From D towards DQG, one inequality at a time: the cyano radical (CN) at 1.4 Å, (9e, 8o)

The bond is stretched from 1.17 to 1.4 Å. H is the Coulomb Hamiltonian of 9 electrons in the 8 natural orbitals of a ²A₁ CASSCF/def2-SVP solution, with 2 inner orbitals (2 a₁) kept full. This finite model is defined by its integrals in double precision, and its lower bounds say nothing about the continuum.

Orbitals (C2v labels; main atomic weights):
1 (a₁): σ; N 2s 71%, C 2p 14%
2 (a₁): σ; C 2s 44%, N 2p 43%
3 (b₁), 4 (b₂): π; N 2p 57%, C 2p 43%
5 (a₁): mixed σ; C 2p 46%, C 2s 28%
6 (b₁), 7 (b₂): π*; C 2p 57%, N 2p 43%
8 (a₁): σ*; C 2p 38%, N 2p 32%

The determinant Φ with occupations |22221000⟩ and unpaired spins up lies at −91.9940 hartree. E is H's lowest doublet eigenvalue, in millihartree (mEh) from there, and −E will be called the correlation energy. Starting from the D lower bound, how much does each short violated inequality of type Q or G buy?

Energy bounds are rounded outwards (lower ones down, upper ones up). The gaps and percentages that follow come from the printed numbers.

⟨H⟩ is linear in the one- and two-electron density matrices (the moments), so its minimum under conditions that every state obeys is a lower bound, here certified in interval arithmetic. The minimizing moments are called the optimum. With annihilators a, occupations n = a†a and their total N, ⟨B†B⟩ ≥ 0 for any linear combination B of monomials aa (D), a†a† (Q) or a†a (G). With S_z = S = 1/2, the sum rules are ⟨X(N↑ − 5)⟩ = ⟨X(N↓ − 4)⟩ = ⟨XS₊⟩ = 0 for X = 1 or a†a.

Full CI (616 ²A₁ functions) gives a state Ψ with the leading weights |22221000⟩ 0.828, |22021200⟩ 0.027, |22201020⟩ 0.027, |22111110⟩ 0.027, |21122100⟩ 0.016, |21212010⟩ 0.016 and occupations 1.987, 1.932, 1.866, 1.866, 1.033, 0.141, 0.141, 0.033. Another doublet lies only about 32 mEh higher, so an optimum may resemble a mixture of states more than Ψ. Ψ proves E ≤ −214.1 and is numerically exact, so a lower bound's gap to that is its own slack. D gives E ≥ −6022.4, a gap of 2713% of the correlation energy, and DQG gives E ≥ −248.0 (16%, in 1.1 s). Each step below finds a few monomials that expose a violation in the last optimum, imposes the condition on all their combinations (a small block of its matrix), and minimizes again. Progress is given as a share of the way from D to DQG. Moments are uncertified, and those of the D optimum include the occupations 3.576, 3.753, 0.121, 0.121, 0.932, 0.121, 0.121, 0.255.

Step 1. The optimum violates G on orbitals 1, 2 [σ]. For B = a†₂↑a₁↑, B†B = n₁↑(1−n₂↑) = n₁↑ − n₁↑n₂↑ has the mean 0.020 in Ψ, but −5.294 in that optimum. Then E ≥ −5792.2, up by 230.2, and 4.0% of the way.

Step 2. The optimum violates G on orbitals 1 [σ] and 5 [mixed σ]. For B = a†₁↑a₅↑, B†B = (1−n₁↑)n₅↑ = n₅↑ − n₁↑n₅↑ has the mean 0.006 in Ψ, but −4.589 in that optimum. Then E ≥ −5513.3, up by 278.9, and 8.8% of the way.

Step 3. The optimum violates G on orbitals 1, 2 [σ]. For B = a†₁↓a₂↓, B†B = (1−n₁↓)n₂↓ = n₂↓ − n₁↓n₂↓ has the mean 0.006 in Ψ, but −2.571 in that optimum. Then E ≥ −5293.1, up by 220.2, and 13% of the way.

Step 4. The optimum violates G on orbitals 1 [σ] and 5 [mixed σ]. For B = a†₁↑a₅↓, B†B = (1−n₁↑)n₅↓ = n₅↓ − n₁↑n₅↓ has the mean 0.001 in Ψ, but −1.971 in that optimum. Then E ≥ −5226.4, up by 66.7, and 14% of the way.

Step 5. The optimum violates G on orbitals 1, 2 [σ]. Take B₁ = a†₂↑a₁↓ and B₂ = a†₁↑a₂↓.
rounded mean of | Ψ | after step 4
B₁†B₁ = n₁↓(1−n₂↑) = n₁↓ − n₁↓n₂↑ | 0.019 | −0.562
B₂†B₂ = (1−n₁↑)n₂↓ = n₂↓ − n₁↑n₂↓ | 0.005 | −0.626
B₁†B₂ = a†₁↓a₂↑a†₁↑a₂↓ = −a†₁↑a†₁↓a₂↓a₂↑ | −0.003 | 1.673
The last column's −0.626 for B₂ is already impossible, and the cross term makes it worse. For B = B₁ − B₂, ⟨B†B⟩ = −0.562 − 0.626 − 2×1.673 = −4.534, against 0.030 in Ψ. Then E ≥ −5130.6, up by 95.8, and 15% of the way.

Step 6. The optimum violates G on orbitals 2 [σ] and 5 [mixed σ]. For B = a†₅↑a₂↑, B†B = n₂↑(1−n₅↑) = n₂↑ − n₂↑n₅↑ has the mean 0.020 in Ψ, but −2.020 in that optimum. Then E ≥ −5098.2, up by 32.4, and 16% of the way.

Step 7. The optimum violates G on orbitals 1 [σ] and 5 [mixed σ]. For B = a†₁↓a₅↑, B†B = (1−n₁↓)n₅↑ = n₅↑ − n₁↓n₅↑ has the mean 0.007 in Ψ, but −1.199 in that optimum. Then E ≥ −5055.1, up by 43.1, and 17% of the way.

Step 8. The optimum violates G on orbitals 1 [σ] and 3 [π]. For B = a†₁↑a₃↑, B†B = (1−n₁↑)n₃↑ = n₃↑ − n₁↑n₃↑ has the mean 0.006 in Ψ, but −0.978 in that optimum. Then E ≥ −5040.7, up by 14.4, and 17% of the way.

Step 9. The optimum violates G on orbitals 1 [σ] and 4 [π]. For B = a†₁↑a₄↑, B†B = (1−n₁↑)n₄↑ = n₄↑ − n₁↑n₄↑ has the mean 0.006 in Ψ, but −1.789 in that optimum. Then E ≥ −4930.2, up by 110.5, and 19% of the way.

Step 10. The optimum violates G on orbitals 1 [σ] and 5 [mixed σ]. Take B₁ = a†₅↑a₁↑ and B₂ = a†₁↓a₅↓.
rounded mean of | Ψ | after step 9
B₁†B₁ = n₁↑(1−n₅↑) = n₁↑ − n₁↑n₅↑ | 0.020 | −0.293
B₂†B₂ = (1−n₁↓)n₅↓ = n₅↓ − n₁↓n₅↓ | 0.002 | −0.372
B₁†B₂ = a†₁↑a₅↑a†₁↓a₅↓ = a†₁↑a†₁↓a₅↓a₅↑ | 0.000 | −0.981
The last column's −0.372 for B₂ is already impossible, and the cross term makes it worse. For B = B₁ + B₂, ⟨B†B⟩ = −0.293 − 0.372 − 2×0.981 = −2.627, against 0.022 in Ψ. Then E ≥ −4878.0, up by 52.2, and 20% of the way.

Some later steps, taken in the same way:
step | type | the block's lowest eigenvalue | E ≥ | of the way | gap over −E
15 | Q | −0.97 | −4751.4 | 22% | 2119%
20 | G | −0.72 | −4531.9 | 26% | 2017%
30 | G | −0.73 | −4314.2 | 30% | 1915%
40 | Q | −0.74 | −4177.9 | 32% | 1851%

At step 10, withdrawing the block of step 1, 2, 3, 4, 5, 6, 7, 8, 9 or 10 would cost 224.9, under 0.1, 64.1, 28.4, 113.8, under 0.1, 30.1, 132.2, 132.2 or 52.2 mEh. After step 40, the whole matrices still have an eigenvalue of −1.1 in Q and −4.2 in G.